Casimir bounds for Cu₁₂ as a closed ladder of 6 rungs with crossed diagonals

All 12 sites are Cu²⁺ (s = 1/2). H = Σ J Sᵢ·Sⱼ over 30 bonds (model values, cm⁻¹):
J = 100 on 1–2, 1–6, 2–3, 3–4, 4–5, 5–6, 7–8, 7–12, 8–9, 9–10, 10–11, 11–12
J = 20 on 1–7, 1–8, 1–12, 2–7, 2–8, 2–9, 3–8, 3–9, 3–10, 4–9, 4–10, 4–11, 5–10, 5–11, 5–12, 6–7, 6–11, 6–12
Bound E₀, the lowest of its 4096 energies, by splitting H into solvable pieces.

Bounds are rounded outwards (lower ones down, upper ones up). Gaps, the slack and its shares come from the printed numbers.

If H is a sum of pieces, E₀ is at least the sum of their lowest eigenvalues. S(A) sums the spins on the sites A, so S(A)² = Σ s(s+1) + 2Σ Sᵢ·Sⱼ. Two such spins of sizes a and b, coupled to c (written a ⊗ b → c), have S(A)·S(B) = [c(c+1) − a(a+1) − b(b+1)]/2. Images are under the 24 symmetries generated by (2 6)(3 5)(8 12)(9 11), (1 7)(2 8)(3 9)(4 10)(5 11)(6 12) and (1 2 3 4 5 6)(7 8 9 10 11 12).

Minimizing each bond, E₀ ≥ −12×100×(1/2)×(1/2 + 1) − 18×20×(1/2)×(1/2 + 1) = −1170. That would need S₁·S(2,6,7,8,12) = −5×0.75 = −3.75, below its minimum −1.75.

A star is a site with some of its neighbours. A linear program shares the couplings among stars:
  10 S₁·S(2,6,7,8,12) ≥ −10×(1/2)×(5/2 + 1) = −17.5 [12 images]
  40 S₁·S(2,6) ≥ −40×(1/2)×(1 + 1) = −40 [12 images]
Pairs in several pieces get their full J: 2×40 + 2×10 = 100 on 1–2; 2×10 = 20 on 1–7, 1–8 (and pairs equivalent by symmetry). So E₀ ≥ −12×17.5 − 12×40 = −690. No weights do better: ⟨Sᵢ·Sⱼ⟩ = −0.5 on 1–2; −0.25 on 1–7, 1–8 (and images) obeys all such inequalities at this energy. But it makes S(1,2,7,8)² = 3 + 2×(−2×0.5 − 4×0.25) = −1, below its minimum 0.

Adding triangles and tetrahedra:
  5 S₁·S(2,6,8,12) ≥ −5×(1/2)×(2 + 1) = −7.5 [12 images]
  5 S(1,2,7,8)² ≥ 0 [6 images]
  40 S₁·S(2,6) ≥ −40×(1/2)×(1 + 1) = −40 [12 images]
Pairs in several pieces get their full J: 2×40 + 10 + 2×5 = 100 on 1–2; 2×10 = 20 on 1–7; 10 + 2×5 = 20 on 1–8 (and pairs equivalent by symmetry). Subtract the squares' s(s+1) terms, 120×0.75 = 90. So E₀ ≥ −12×7.5 − 12×40 − 90 = −660. Bicliques such as S(1,7)·S(2,6,8,12) gain nothing.

S(A)², S(B)² and S(A)·S(B) commute, so mixed pieces are solvable too, bonded or not:
  10 S(1,7)·S(2,6,8,12) + 10 S(1,7)² is least at 1 ⊗ 2 → 1: 10×(−3) + 10×2 = −10 [6 images]
  40 S₁·S(2,6) ≥ −40×(1/2)×(1 + 1) = −40 [12 images]
Pairs in several pieces get their full J: 2×40 + 2×10 = 100 on 1–2; 2×10 = 20 on 1–8 (and pairs equivalent by symmetry). Subtract the squares' s(s+1) terms, 120×0.75 = 90. So E₀ ≥ −6×10 − 12×40 − 90 = −630.

Any state's mean energy bounds E₀ from above. A collinear state with 2, 4, 6, 8, 10, 12 down frustrates 1–7, 2–8, 3–9, 4–10, 5–11, 6–12 and gives −12×25 − 12×5 + 6×5 = −330. In a coupled state Sᵢ acts as gᵢS(A) (projection theorem), with g = 1 at first. Joining A to B adds the energy K times the product S(A)·S(B), where K = Σ J gᵢgⱼ over the bonds between them:
  Align S(1,3) to 1: g = 1/2.
  Align S(4,6) to 1: g = 1/2.
  Align S(7,9) to 1: g = 1/2.
  Align S(10,12) to 1: g = 1/2.
  S(4,6) with S₅, 1 ⊗ 1/2 → 1/2: product (0.75 − 2 − 0.75)/2 = −1, K = 2×100×(1/2) = 100, energy −100; g scales by (2 − 1)/0.75 = 4/3 and −1/3.
  S₂ with S(4,5,6), 1/2 ⊗ 1/2 → 1: product (2 − 0.75 − 0.75)/2 = 0.25, K = 0, energy 0; g scales by 1/2 and 1/2.
  S(1,3) with S(2,4,5,6), 1 ⊗ 1 → 0: product (0 − 2 − 2)/2 = −2, K = 2×100×(1/2)×(1/2) + 2×100×(1/3)×(1/2) = 250/3, energy −500/3.
  S(7,9) with S₈, 1 ⊗ 1/2 → 1/2: product (0.75 − 2 − 0.75)/2 = −1, K = 2×100×(1/2) = 100, energy −100; g scales by (2 − 1)/0.75 = 4/3 and −1/3.
  S(7,8,9) with S₁₁, 1/2 ⊗ 1/2 → 1: product (2 − 0.75 − 0.75)/2 = 0.25, K = 0, energy 0; g scales by 1/2 and 1/2.
  S(7,8,9,11) with S(10,12), 1 ⊗ 1 → 0: product (0 − 2 − 2)/2 = −2, K = 2×100×(1/3)×(1/2) + 2×100×(1/2)×(1/2) = 250/3, energy −500/3.
So E₀ ≤ −2×100 − 2×500/3 = −1600/3, with S = 0.

method | certified E₀ | relative gap to −566.50
30 bonds | ≥ −1170.00 | 107%
+ 312 stars | ≥ −690.00 | 22%
+ 30 triangles and tetrahedra | ≥ −660.00 | 17%
+ 72 bicliques | ≥ −660.00 | 17%
18 pieces as above | ≥ −630.00 | 11%
SDP, ⟨O†O⟩ ≥ 0 for O linear in the spins (7 moments, <0.1 s) | ≥ −990.01 | 75%
SDP, O quadratic (97 moments, 0.2 s) | ≥ −567.83 | 0.23%
collinear | ≤ −330.00 | 42%
coupled | ≤ −533.33 | 5.9%
diagonalization (blocks ≤ 297, <0.1 s) | −566.51 to −566.50 | 0

Uncertified ⟨Sᵢ·Sⱼ⟩, averaged over images, in the ground state (coupled state in brackets): −0.462 (−0.444) on 1–2, 0.088 (0.000) on 1–7, −0.096 (0.000) on 1–8. The last split's slack, −566.5 + 630 = 63.5, divides among its pieces by how far their means in that state (from unrounded correlations) exceed their minima:
piece | mean | minimum | share with images
40 S₁·S(2,6) | −36.94 | −40 | 58%
10 S(1,7)·S(2,6,8,12) + 10 S(1,7)² | −5.54 | −10 | 42%

Diagonalization finds S = 0 for the ground state. It puts other total spins, led by 1, above −508.95, so at least 57.55 cm⁻¹ higher.